Five protons and five neutrons in the 0g9/2 shell with a delta force: bounds on the lowest I = 5, T = 0 level

Five protons and five neutrons occupy one j = 9/2 orbit, a finite basis of 20 states, as in the simplest model of ⁹⁰Rh on a ⁸⁰Zr core. In MeV,
H = −2 n₀ − 1.03 n₁ − 0.48 n₂ − 0.45 n₃ − 0.25 n₄ − 0.36 n₅ − 0.15 n₆ − 0.4 n₇ − 0.08 n₈ − 0.73 n₉,
where n_J counts the pairs of angular momentum J = 0, …, 9 (isospin 1 for even J, 0 for odd). The pair energies are those of an attractive contact force, scaled and rounded. Bound E, the lowest of the 90 levels with total spin I = 5 and isospin T = 0.

Bounds are rounded outwards (lower ones down, upper ones up), and the certificate's collected terms down. Gaps and percentages come from the printed numbers.

⟨H⟩ depends only on the mean n_J ≥ 0, so minimizing it under any conditions that every state obeys bounds E from below. There are 10·9/2 = 45 pairs, so E ≥ 45·(−2) = −90. Written as a sum over pairs, T² fixes Y = n₀ + n₂ + n₄ + n₆ + n₈ at T(T + 1)/2 + 3·10·8/8 = 30. Likewise I² fixes X = 2 n₁ + 6 n₂ + 12 n₃ + 20 n₄ + 30 n₅ + 42 n₆ + 56 n₇ + 72 n₈ + 90 n₉ at I(I + 1) + 10·8·j(j + 1) = 30 + 1980 = 2010. These sum rules give −53.35, at n₀ = 125/6, n₈ = 55/6 and n₉ = 15.

The square of the rank-k multipole operator (k = 2, …, 9) can't be negative. Recoupled into pairs, it is G_k = 10 + 2 Σ R_k(J) n_J ≥ 0, with R_k(J) = −10(−1)^J{9/2 9/2 J; 9/2 9/2 k} (a 6j symbol). The isovector one (k ≥ 1) is G′_k = 30 + 2 (Σ_(J even) − 3 Σ_(J odd)) R_k(J) n_J ≥ 0. The SO(5) quasi-spin Casimir gives n₀ = [(10 − v)(16 − v)/4 + t(t + 1)]/10 at seniority v and reduced isospin t. State counting allows (v, t) = (2, 0), (4, 1), (6, 2), (6, 0), (8, 1) and (10, 0), with n₀ = 14/5, 2, 8/5, 1, 3/5 and 0, so n₀ ≤ 14/5.

Of these 18 inequalities the minimum violates ten. Each step imposes the violated one that raises the bound most. Only the closest runners-up are named, and bounds come from the unrounded minima.
1. Imposing n₀ ≤ 14/5 gives E ≥ −26.60, at n₀ = 14/5, n₂ ≈ 19.67, n₈ = 414/55 and n₉ = 15. In its place, G₅ (which was −35) would give −34.05, G₉ (which was −32) would give −37.47 and G₇ (which was −32) would give −37.85.
2. G₉ = 10 − (92378 n₀ − 75582 n₁ + 50388 n₂ − 27132 n₃ + 11628 n₄ − 3876 n₅ + 969 n₆ − 171 n₇ + 19 n₈ − n₉)/46189 is −17.1 there. Imposing G₉ ≥ 0 gives E ≥ −25.31, at n₀ = 14/5, n₁ ≈ 5.52, n₂ ≈ 12.31, n₈ ≈ 14.89 and n₉ ≈ 9.48. In its place, G′₁ (which was −77) would give −25.34, G′₃ (which was −23) would give −25.69 and G₃ (which was −7.9) would give −25.88.
3. G′₉ = 30 − (92378 n₀ + 226746 n₁ + 50388 n₂ + 81396 n₃ + 11628 n₄ + 11628 n₅ + 969 n₆ + 513 n₇ + 19 n₈ + 3 n₉)/46189 is −16.1 there. Imposing G′₉ ≥ 0 gives E ≥ −24.09, at n₀ = 14/5, n₁ ≈ 3.055, n₂ ≈ 8.307, n₆ ≈ 16.042, n₈ ≈ 2.851 and n₉ ≈ 11.945. In its place, G′₂ (which was −14) would give −24.19.
4. G′₁ = 30 − (198 n₀ − 570 n₁ + 174 n₂ − 450 n₃ + 118 n₄ − 234 n₅ + 30 n₆ + 78 n₇ − 90 n₈ + 486 n₉)/99 is −33.5 there. Imposing G′₁ ≥ 0 gives E ≥ −22.20, at n₀ = 14/5, n₁ ≈ 2.86, n₂ ≈ 8.44, n₅ ≈ 3.74, n₆ ≈ 8.83, n₈ ≈ 9.93 and n₉ ≈ 8.40. In its place, G′₂ (which was −25) would give −23.09.
5. G₃ = 10 − (6006 n₀ + 4550 n₁ + 2093 n₂ − 555 n₃ − 2429 n₄ − 2709 n₅ − 1120 n₆ + 1568 n₇ + 2940 n₈ − 1764 n₉)/3003 is −3.94 there. Imposing G₃ ≥ 0 gives E ≥ −22.11, at n₀ = 14/5, n₁ ≈ 3.30, n₂ ≈ 6.57, n₅ ≈ 3.10, n₆ ≈ 12.96, n₈ ≈ 7.68 and n₉ ≈ 8.60. In its place, G₅ (which was −2.1) would give −22.13.
6. G′₂ = 30 + (66 n₀ − 174 n₁ + 43 n₂ − 69 n₃ + n₄ + 57 n₅ − 32 n₆ + 96 n₇ − 12 n₈ − 108 n₉)/33 is −11.4 there. Imposing G′₂ ≥ 0 gives E ≥ −21.92, at n₀ = 14/5, n₁ ≈ 3.02, n₂ ≈ 4.83, n₄ ≈ 9.67, n₅ ≈ 3.51, n₈ ≈ 12.69 and n₉ ≈ 8.47. In its place, G₅ (which was −2.9) would give −22.00.
7. G₅ = 10 − (858 n₀ + 338 n₁ − 247 n₂ − 387 n₃ − 17 n₄ + 339 n₅ + 104 n₆ − 376 n₇ + 204 n₈ − 36 n₉)/429 is −2.91 there. Imposing G₅ ≥ 0 gives E ≥ −21.64, at n₀ = 14/5, n₁ ≈ 3.71, n₂ ≈ 2.07, n₄ ≈ 13.19, n₅ ≈ 0.856, n₇ ≈ 2.89, n₈ ≈ 11.95 and n₉ ≈ 7.54.
8. G′₄ = 30 + (2574 n₀ − 4602 n₁ + 39 n₂ + 3123 n₃ − 1051 n₄ + 153 n₅ + 984 n₆ − 1992 n₇ − 1116 n₈ − 972 n₉)/1287 is −8.80 there. Imposing G′₄ ≥ 0 gives E ≥ −21.62, at n₀ = 14/5, n₁ = 83/29, n₂ ≈ 3.84, n₃ ≈ 0.871, n₄ ≈ 10.93, n₅ ≈ 1.87, n₇ ≈ 1.29, n₈ ≈ 12.42 and n₉ ≈ 8.10.
Now all 18 hold, and G₉ and G′₉ are no longer tight. For a certificate, subtract the conditions with rounded multipliers, collect terms, and give all 45 pairs the lowest coefficient:
H ≥ H − 1.053 (14/5 − n₀) − 0.0746 G′₁ − 0.1455 G₃ − 0.05376 G′₂ − 0.1015 G₅ − 0.00229 G′₄ − 0.4647 (Y − 30) − 0.006674 (X − 2010)
≥ 18.0178 − 0.8806 n₀ − 0.8808 n₁ − 0.8808 n₂ − 0.8808 n₃ − 0.8808 n₄ − 0.8808 n₅ − 0.8517 n₆ − 0.8809 n₇ − 0.8808 n₈ − 0.8808 n₉
≥ 18.0178 − 45·0.8809 ≥ −21.63. The unrounded certificate, which isn't printed, proves the stronger −21.62.
Leaving out one group at a time, the linear program falls to −24.29 without the G′_k, to −22.81 without seniority and to −22.20 without the odd-rank G_k, and can spare the even-rank G_k.

Trial states in this sector bound E from above. One of greatest G₂, with n_J ≈ 1.22, 1.58, 5.93, 1.95, 6.23, 2.22, 6.17, 2.59, 10.45, 6.66, gives E ≤ −17.80. The best I = 5, T = 0 vector in 2,846 determinants (0.4 s), with n_J ≈ 2.63, 1.15, 3.60, 1.65, 5.78, 3.29, 7.81, 3.28, 10.18, 5.64, gives E ≤ −18.95. The best vector's excess of 2.68 MeV over −21.63 comes from the certificate's terms (multiplier times value in the unrounded state), led by 0.05376·16.1 for G′₂ (32%), 0.0746·10.0 for G′₁ (28%), 0.1455·2.97 for G₃ (16%), 0.0292·7.81 for n₆ (9%) and 1.053·0.169 for (14/5 − n₀) (7%).

For O of the form a†a†a† (T1) or a†a†a (T2), the three-body terms of O†O + OO† ≥ 0 cancel, which leaves 49 matrix conditions on the n_J, of size ≤ 10. Step 8 violates 33, above all T2 at rank 3/2 and isospin 1/2. That one implies 2 n₀ − 9 n₁ − 4 n₂ + 14 n₃ + 7 n₄ + 22 n₅ + 75 n₆ + 17 n₇ − 59 n₈ + 29 n₉ ≥ 0, where step 8 has −382, and this cut alone gives −21.50. With all 49, a minimum (uncertified) has n_J ≈ 2.80, 1.71, 4.51, 1.61, 6.10, 2.14, 6.24, 2.70, 10.35, 6.84.
conditions | E ≥ | gap | time
sum rules | −53.35 | 837% | <1 ms
linear program | −21.62 | 65% | 3 ms
+ T1 | −21.28 | 57% | 30 ms
+ T2 | −20.39 | 35% | 80 ms
Gaps to the upper bound are shares of the 4.11 MeV of binding below −14.84, the mean energy of all T = 0 states. So −20.39 ≤ E ≤ −18.95 MeV, with the lower bound from the T2 row, whose own certificate isn't printed.

Adding ⟨H⟩ ≤ −18.95 and extremizing each n_J encloses its mean in the true lowest state.
J | linear program | + T1, T2
0 | 0.64 to 2.80 | 1.69 to 2.80
1 | 0.00 to 4.35 | 0.49 to 2.69
2 | 0.06 to 9.82 | 1.81 to 6.31
3 | 0.00 to 6.68 | 0.55 to 3.71
4 | 0.00 to 14.97 | 2.66 to 10.47
5 | 0.00 to 5.39 | 1.39 to 3.81
6 | 0.00 to 19.46 | 4.04 to 14.23
7 | 0.00 to 8.90 | 2.00 to 5.95
8 | 3.95 to 14.40 | 6.69 to 11.92
9 | 3.80 to 8.59 | 4.53 to 6.96
An average state of this isospin has n₀ = 2/3, so the lowest one has at least 2.5 times as many J = 0 pairs.